Stability against breakup of charges (−2, +3, +2, −2) of masses (2, 1.5, 1, 1) in a plane

Four point charges move in a continuous plane, with H = Σ pᵢ²/2mᵢ + Σᵢ<ⱼ qᵢqⱼ/rᵢⱼ and ħ = 1. Particles 1 to 4 have charges −2, +3, +2, −2 and masses 2, 1.5, 1, 1. E is the bottom of the spectrum, at zero total momentum. Labels such as 12 name groups of particles. Is there a bound state, and by how much?

All bounds are rounded outwards (lower ones down, upper ones up), with T and the required −V rounded up. Percentages come from the printed numbers and, except the first trial function's, are rounded down.

By the HVZ theorem the continuum starts at the lowest breakup into two fragments. A trial energy proves binding only against lower bounds on those. A fragment with no attraction counts as 0, and a pair with attraction −g/r and ν = 1/mᵢ + 1/mⱼ has −2g²/ν. Triples are bounded below by a verified local energy (Barta) or by their pairs. Upper bounds come from Gaussians or from their own breakups. Rounded outwards:
12: g = 6, ν = 7/6, energy [−61.715, −61.714]
13: g = 4, ν = 1.5, energy [−21.334, −21.333]
24: g = 6, ν = 5/3, energy −43.2
34: g = 4, ν = 2, energy −16
123: [−61.820, −61.714], not shown to be below its pair 12
124: [−73.319, −72.913], at least 18% below its pair 12
134: [−22.036, −21.916], at least 2.7% below its pair 13
234: [−43.357, −43.200], not shown to be below its pair 24

The breakups are:
fragments | their charges | energy
12 + 34 | +1, 0 | [−77.715, −77.714]
124 + 3 | −1, +2 | [−73.319, −72.913]
13 + 24 | 0, +1 | [−64.534, −64.533]
123 + 4 | +3, −2 | [−61.820, −61.714]
234 + 1 | +3, −2 | [−43.357, −43.200]
134 + 2 | −2, +3 | [−22.036, −21.916]
14 + 23 | −4, +5 | 0
The lowest is 12 + 34.

A first trial function is exp(−Σ aᵢⱼrᵢⱼ²), with a₁₂ = 41, a₁₃ = 0.075, a₂₄ = 0.14, a₃₄ = 6.2 and the rest zero. Its kinetic energy is Σaν ≈ (41 × 7/6 + 0.075 × 1.5 + 0.14 × 5/3 + 6.2 × 2) ≈ 60.6. Each ⟨1/r⟩ is √(2π/Ω), where Ω is the pair's resistance in a network of conductances aᵢⱼ: Ω₁₂ = 0.02436, Ω₁₃ = 4.729, Ω₁₄ = 4.681, Ω₂₃ = 4.722, Ω₂₄ = 4.674, Ω₃₄ = 0.1600. The potential energy is −6 × 16.06 − 4 × 1.153 + 4 × 1.159 + 6 × 1.154 − 6 × 1.159 − 4 × 6.267 ≈ −121.4. The total, about −60.8, is 22% short of −77.715.

Sums of such Gaussians, with every aᵢⱼ locally optimized as a random search adds terms, under a growing cap on their widths, give in ball arithmetic the upper bounds U. Margins are relative, and rounded down.
Gaussians | U | margin below −77.715 | seconds
1 | −61.0 | −21.6% | 0.04
3 | −73.6 | −5.30% | 0.1
8 | −77.2 | −0.663% | 0.4
20 | −81.482 | 4.84% | 0.8
60 | −82.309 | 5.91% | 1.8
200 | −82.408 | 6.03% | 7.3

U first passes −77.715 with 20 Gaussians. The system is bound, by at least 4.69. A separate splitting of H into triples gives E ≥ −91.20, so the binding energy is at most 13.5.

In the last trial state (⟨1/r⟩ is rounded so as to raise the energy, and ⟨r⟩ is uncertified):
pairs | qᵢqⱼ | ⟨1/r⟩ | ⟨r⟩ | ⟨r⟩ of the pair alone
12 | −6 | 18.423 | 0.115 | 0.0972
13 | −4 | 5.7593 | 0.332 | 0.188
14 | +4 | 6.4370 | 0.261 | –
23 | +6 | 4.4762 | 0.348 | –
24 | −6 | 9.3911 | 0.236 | 0.139
34 | −4 | 6.8747 | 0.287 | 0.250
Its potential energy is thus V ≤ −164.81, and its kinetic energy is found to be T ≤ 46.544/m₁ + 52.597/m₂ + 8.0462/m₃ + 16.027/m₄. For other masses the same state, best dilated, gives E ≤ −V²/(4T). That proves binding if it's below each breakup whose fragments don't have opposite charges, since a 1/r tail binds any that do. For example:
change | T | E ≤ | those breakups ≥ | verdict
m₁ × 0.8 | 88.228 | −76.96 | −71.75 (12 + 34) | bound
m₁ × 1.25 | 77.756 | −87.33 | −83.50 (12 + 34) | bound
m₂ × 0.8 | 91.177 | −74.47 | −70.00 (12 + 34) | bound
m₂ × 1.25 | 75.397 | −90.06 | −85.68 (12 + 34) | bound
m₃ × 0.8 | 84.422 | −80.43 | −75.94 (12 + 34) | bound
m₃ × 1.25 | 80.801 | −84.04 | −79.50 (12 + 34) | bound
m₄ × 0.8 | 86.417 | −78.57 | −75.94 (12 + 34) | bound
m₄ × 1.25 | 79.205 | −85.73 | −79.50 (12 + 34) | bound
At the original masses it's enough that −V ≥ 160.06 > √(4 × 82.410 × 77.715). The repulsions add up to at most 52.61 and can only raise thresholds, so they could all be 9.0% stronger.